Moment hierarchy for the spin-1/2 anisotropic XY model on the stacked J₁–J₂ square lattice, J = (1, 1, 1), η = 0.5

Spins 1/2 with Pauli matrices X, Y, Z sit on the infinite stacked J₁–J₂ square lattice (identical layers directly above each other). Its 3D cell has one site (A), and A(1,0,0) is A shifted by (1,0,0) cells. Each cell's five bonds form three symmetry classes:
class 1, J₁ = 1: A–A(1,0,0), A–A(0,1,0) (in a layer, making sheets)
class 2, J₂ = 1: A–A(1,1,0), A–A(1,−1,0) (in a layer, making sheets)
class 3, J₃ = 1: A–A(0,0,1) (between layers, making chains)
H = Σ J (XᵢXⱼ + η YᵢYⱼ) counts each bond once, with η = 0.5. Bound the ground-state energy per site, e.

Bounds and proved ranges are rounded outwards (lower ends down, upper ends up). Gaps and percentages come from the printed numbers.

Let x₁, x₂, x₃ be the means of ⟨XX⟩ over each class and y₁, y₂, y₃ those of ⟨YY⟩ over each class. Then e = 2x₁ + 2x₂ + x₃ + y₁ + y₂ + 0.5 y₃. One bond splits into blocks with ZZ = −1 and 1, with levels −1.5, 1.5, −0.5, 0.5. Term by term, e ≥ −5 × 1.5 = −7.5000.

Any state bounds e from above. These repeat a unit along the given cell vectors, perhaps with commuting or disjoint gates on top, so that interval arithmetic can evaluate them on the infinite lattice.
optimized unit | repeated by | e ≤
two unentangled spins | (1,0,0) (0,1,1) (0,1,−1) | −3 + 10⁻⁶
two spins with 10 commuting gates exp(−iθSᶻSᶻ), one a bond, in local axes | (1,0,0) (0,1,1) (0,1,−1) | −3.0532
one 16-site cluster | (2,2,0) (2,−2,0) (0,0,2) | −3.0288
one 16-site cluster joined by four 4-site gates | (2,2,0) (2,−2,0) (0,0,2) | −3.0434

The matrix ⟨P†Q⟩ over any list of operators is positive semidefinite in every state. A ground state averaged over symmetries keeps its energy, so entries can be equated under translations and 16 point operations, and many vanish or coincide by spin symmetries and time reversal. Optimizing over the remaining entries, or moments, is a semidefinite program, whose dual certificate is verified in interval arithmetic. The list is centred on A, with 1 included, and reach is the sum of an operator's sites' distances from the centre, in bonds. For example, with A, A(1,0,0), A(1,1,0), A(0,0,1) as sites 0 to 3, the matrix's real part includes
P \ Q | X₀ | X₁ | X₂ | iZ₀Y₂ | iZ₀Y₃
X₀ | 1 | x₁ | x₂ | y₂ | y₃
X₁ | x₁ | 1 | x₁ | 0 | 0
X₂ | x₂ | x₁ | 1 | −⟨Z₀Z₂⟩ | 0
iZ₀Y₂ | y₂ | 0 | −⟨Z₀Z₂⟩ | 1 | ⟨Y₂Y₃⟩
iZ₀Y₃ | y₃ | 0 | 0 | ⟨Y₂Y₃⟩ | 1

rung | operators added (how many) | moments | e ≥ | relative gap to −3.0532 | seconds
1 | X, Y, Z to reach 1 (33); H's own bond strings to reach 1 (20) | 27 | −3.3995 | 11% | <0.1
2 | X, Y, Z to reach 3 (357); H's own bond strings to reach 3 (176) | 712 | −3.3834 | 11% | 1
3 | other Pauli strings on bonds to reach 2 (154) | 1023 | −3.0652 | 0.39% | 2
4 | X, Y, Z to reach 4 (747); H's own bond strings to reach 4 (264); other Pauli strings on bonds to reach 4 (924) | 3870 | −3.0620 | 0.29% | 33

Starting from rung 3's −3.0652, each group of operators is either dropped or extended by one shell, and the extensions' gains were used to choose rung 4:
operators | e ≥ if dropped | next reach (how many) | moments | e ≥ if extended
X, Y, Z | −3.1346 | 4 (747) | 1266 | −3.0627
H's own bond strings | −3.0652 | 4 (264) | 1309 | −3.0652
other Pauli strings on bonds | −3.3834 | 3 (616) | 2520 | −3.0627
Dropping other Pauli strings on bonds costs most, 0.3182 or 2652% of that rung's gap.

Rung 4 raises the −7.5000 found by hand to −3.0620, with a separate certificate that isn't printed. So −3.0620 ≤ e ≤ −3.0532, which is 0.0532 to 0.0620 below the unentangled state's −3. Diagonalizing 16 sites with periods (2,−1,−1) (1,2,1) (0,2,−2) gives an uncertified −1.6252, which the upper bound rules out for the infinite lattice. Minimizing and maximizing a mean under rung 3 and e ≤ −3.0532 bounds it too.
symmetry-averaged mean | rung 4, uncertified | best trial state | proved range
x₁ | −0.002 | −0.0004 | −0.012 to 0.003
x₂ | −0.978 | −0.984 | −0.993 to −0.946
x₃ | −0.979 | −0.984 | not run
y₁ | −0.037 | −0.032 | not run
y₂ | −0.055 | −0.044 | not run
y₃ | −0.062 | −0.049 | −0.127 to −0.010
XX on A–A(1,0,1) (2 steps) | 0.001 | not run | −0.006 to 0.010
XX on A–A(1,1,1) (2 steps) | 0.974 | not run | 0.940 to 0.992
XX on A–A(2,0,1) (3 steps) | −0.974 | not run | −0.992 to −0.937
XX on A–A(1,0,2) (3 steps) | −0.0002 | not run | not run
XX on A–A(2,0,2) (4 steps) | 0.974 | not run | not run

At other values of η, rung 3 and a state with commuting gates, its repeating unit and angles chosen afresh for each row, give these bounds, beside some of the rung's uncertified means:
η | e ≥ | e ≤ | relative gap | y₁ | y₂ | y₃ | XX on A–A(1,0,1)
−0.1 | −3.0028 | −3.0024 | 0.013% | 0.01 | 0.01 | 0.01 | 0.00
0.1 | −3.0027 | −3.0023 | 0.013% | −0.01 | −0.01 | −0.01 | 0.00
0.3 | −3.0235 | −3.0199 | 0.12% | −0.02 | −0.03 | −0.04 | 0.0003
0.7 | −3.1319 | −3.1003 | 1.0% | −0.05 | −0.10 | −0.11 | 0.002
0.9 | −3.2454 | −3.1597 | 2.7% | −0.06 | −0.23 | −0.25 | 0.004
1.3 | −4.1122 | −4.0555 | 1.4% | −0.01 | −0.92 | −0.93 | 0.02